Boundary terms in a cluster bound for the two-orbital Kanamori model on the chain at n = 9/5

Spin-½ electrons move on an infinite one-dimensional lattice. Each site i also has a second orbital, labelled i′. The bonds are j–(j+1). Each site has two bonds.

  H = Σ_bonds [−t T_ij − t′ T_i′j′] + Σ_sites [U d_i + U₂ d_i′ + U′ n_i n_i′ − J_H(2 S_i·S_i′ + (1/2) n_i n_i′ − P_ii′)],

with T_ij = Σ_σ (c†_iσ c_jσ + h.c.), n_i = n_i↑ + n_i↓, d_i = n_i↑ n_i↓, S_i the spin at i and P_ij = c†_i↑ c†_i↓ c_j↓ c_j↑ + h.c. Here t = 1, t′ = 0.5, U = 4, U₂ = 4, U′ = 2 and J_H = 1. There are n = 9/5 electrons per site, and e is the ground-state energy per site.

Take 3 consecutive sites, numbered 1 to 3. Which equalities between the means of equivalent operators raise its lower bound on e most, starting from equal weights?

Bounds are rounded outwards (lower ones down, upper ones up). Gaps and percentages come from the printed numbers.

Averaging a ground state over the lattice's symmetries keeps its energy and gives equivalent terms equal means. So if a cluster operator h has the same total coefficient, for each type of term, as one cell of H − μ Σ (n_i + n_i′), then e − 1.8μ = ⟨h⟩, which is at least the lowest level λ of h over all sectors of particle number and Sᶻ. Each bound has its own best μ, and a cluster's means refer to a mixture of the lowest states of h with the right density. The cluster has the bonds 12 23. Equal weights give
  h = −0.5(T_12 + T_23) − 0.25(T_1′2′ + T_2′3′) + (4/3)(d_1 + d_1′ + d_2 + d_2′ + d_3 + d_3′) + 0.5(n_1 n_1′ + n_2 n_2′ + n_3 n_3′) − (2/3)(S_1·S_1′ + S_2·S_2′ + S_3·S_3′) + (1/3)(P_11′ + P_22′ + P_33′) − μ[(1/3)(n_1 + n_1′ + n_2 + n_2′ + n_3 + n_3′)],
and e ≥ −0.2146 at μ ≈ 1.88. The largest sector has 400 states. Some of the means that should agree are (uncertified)
  d_1 0.043, d_2 0.105;
  d_1′ 0.040, d_2′ 0.061;
  n_1 n_1′ 0.757, n_2 n_2′ 0.836;
  S_1·S_1′ 0.134, S_2·S_2′ 0.104;
  n_1 0.767, n_2 0.869;
  n_1′ 1.005, n_2′ 0.987.

Upper bounds come from trial states. Uncorrelated sites, filled at random so as to minimize just the on-site terms, have energy 0.8. A Hartree–Fock state in a tripled cell (local spins up to 0.48 per orbital, hardly any net spin) gives e ≤ 0.2119. Matrix-product states of bond dimension 16, 40 and 100 give e ≤ 0.0964, 0.0594 and 0.0498. A gap is the distance from a lower bound to 0.0498, relative to the energy 0.8 − 0.0498 = 0.7502 gained over the uncorrelated sites.

If operators F and G are equivalent in the lattice, a multiple of F − G may be added to h, and the best one forces ⟨F⟩ = ⟨G⟩. Below, operators are averaged over the permutations generated by (1 3). We write X_ij = Σ_σ (c†_iσ c_jσ + h.c.) n_i,−σ and S_ij = ½ c†_i σ c_j + h.c. (σ being the Pauli matrices). For the five types of operator whose means disagree most, among simple ones on up to three orbitals, imposing just the most violated relation gives
  X_21 − X_12, with mean 0.135: e ≥ −0.2028;
  n_1′ n_2 − n_1 n_2′, with mean 0.115: e ≥ −0.2095;
  n_2 − n_1, with mean 0.102: e ≥ −0.2086;
  n_2 T_1′2′ − n_1 T_1′2′, with mean 0.102: e ≥ −0.2104;
  n_1′ n_2 n_2′ − n_1 n_1′ n_2′, with mean 0.081: e ≥ −0.2103.
Each step below makes such trials and keeps the best, reoptimizing all coefficients.
step | F | G | ⟨F⟩, ⟨G⟩ before | both after | lower bound | its rise as a share of the starting gap
1 | X_21 | X_12 | 0.487, 0.352 | 0.410 | −0.2028 | 4.5%
2 | n_1′ d_2′ | n_2′ d_1′ | 0.032, 0.004 | 0.011 | −0.1828 | 7.6%
3 | d_2 | d_1 | 0.106, 0.072 | 0.068 | −0.1612 | 8.2%
4 | X_1′2′ | X_2′1′ | 0.437, 0.312 | 0.360 | −0.1563 | 1.9%
5 | P_22′ | P_11′ | −0.006, −0.038 | −0.012 | −0.1467 | 3.6%
6 | n_2 S_1·S_1′ | n_1 S_2·S_2′ | 0.105, 0.085 | 0.101 | −0.1383 | 3.2%
7 | n_1 n_2 n_2′ | n_1 n_1′ n_2 | 0.570, 0.534 | 0.539 | −0.1347 | 1.4%
8 | n_1 S_1′·S_2 | n_2 S_1·S_2′ | −0.111, −0.140 | −0.122 | −0.1325 | 0.8%
9 | S_2·S_1′2′ | S_1·S_1′2′ | 0.010, −0.004 | 0.004 | −0.1306 | 0.7%

At step 3 the largest mismatch, 0.045 between S_1′·S_2 and S_1·S_2′, would have gained 0.0045, against 0.0216 for the one kept. Steps 1, 2, 4, 6, 7, 8 and 9 bring in operators that h did not contain. Rounded to three decimals, the final certificate, at μ = 2.064, adds to h
  −0.371(X_21 − X_12) + 1.734(n_1′ d_2′ − n_2′ d_1′) + 1.618(d_2 − d_1) + 0.098(X_1′2′ − X_2′1′) + 0.512(P_22′ − P_11′) + 1.195(n_2 S_1·S_1′ − n_1 S_2·S_2′) + 0.255(n_1 n_2 n_2′ − n_1 n_1′ n_2) + 0.137(n_1 S_1′·S_2 − n_2 S_1·S_2′) + 0.275(S_2·S_1′2′ − S_1·S_1′2′).
With 0, 1, 2, … electrons the lowest levels are about 0.00, −1.40, −2.47, −3.21, −3.77, −3.846, −3.846, −3.64, −3.36, −2.74, −1.91, 1.31, 5.74. The proved minimum gives e ≥ −3.8461 + 2.064 × 1.8 = −0.1309. A separate certificate, not shown, has less rounded coefficients, and its own minimum over all particle numbers gives −0.1306.

Optimizing the weights of H's terms imposes 7 relations and gives −0.1689. Whole families (on any orbitals, primed or not), with Y_ij = Σ_σ (c†_iσ c_jσ + h.c.)(n_i,−σ − n_j,−σ)² and R_kij = c†_k↑ c†_k↓ (c_i↓ c_j↑ + c_j↓ c_i↑) + h.c., add to that:
family | more relations | lower bound | share of that gap closed
+ X_ij | 6 | −0.1356 | 15%
+ S_k·S_ij | 6 | −0.1412 | 13%
+ n_i d_j | 6 | −0.1412 | 13%
+ n_k S_i·S_j | 6 | −0.1502 | 8.6%
+ d_k S_i·S_j | 6 | −0.1537 | 7.0%
+ S_i·S_j | 1 | −0.1670 | 0.9%
+ n_k n_i n_j | 2 | −0.1685 | 0.2%
+ d_k T_ij | 6 | −0.1686 | 0.1%
+ d_i d_j | 2 | −0.1686 | 0.1%
+ n_k T_ij | 6 | −0.1687 | 0.1%
+ the families on up to two orbitals together | 21 | −0.1345 | 16%
+ the families on up to three orbitals together | 59 | −0.1185 | 23%
The first eight families' largest mismatches at the optimized weights are X_1′2′ 0.401 against X_2′1′ 0.318; S_2′·S_12 0.036 against S_1′·S_12 −0.004; n_1 d_2 0.021 against n_2 d_1 0.009; n_1 S_1′·S_2 −0.124 against n_2 S_1·S_2′ −0.156; d_1 S_1′·S_2 0.001 against d_2 S_1·S_2′ −0.005; S_1′·S_2 −0.141 against S_1·S_2′ −0.167; n_1 n_1′ n_2′ 0.707 against n_1′ n_2 n_2′ 0.703; d_2 T_1′2′ 0.063 against d_1 T_1′2′ 0.061.
The families R_kij, n_i n_j, P_ij, T_ij and Y_ij, with twelve relations in all, gain next to nothing alone and have no row. The last row took 3 s from a warm start, and the nine chosen relations reach 87% of its gain over their starting point.

The gap 0.1683 of the best bound splits among the terms of H by the difference of their uncertified means:
term | coefficient per site | mean in the bound | in the best trial state | part of the gap
d_i | 4 | 0.0652 | 0.0497 | −0.062
d_i′ | 4 | 0.0458 | 0.0317 | −0.056
n_i n_i′ | 1.5 | 0.7827 | 0.7893 | 0.010
S_i·S_i′ | −2 | 0.1207 | 0.1415 | −0.042
P_ii′ | 1 | −0.0102 | −0.0067 | 0.004
T_ij | −1 | 1.1141 | 0.9028 | 0.211
T_i′j′ | −0.5 | 0.7416 | 0.5347 | 0.103

Result: −0.1185 ≤ e ≤ 0.0498, a gap of 22%. The lower bound comes from adding the families on up to three orbitals together, by a separate certificate that is not shown. The best mean-field energy found, 0.2119, is too high by 0.1621 to 0.3304.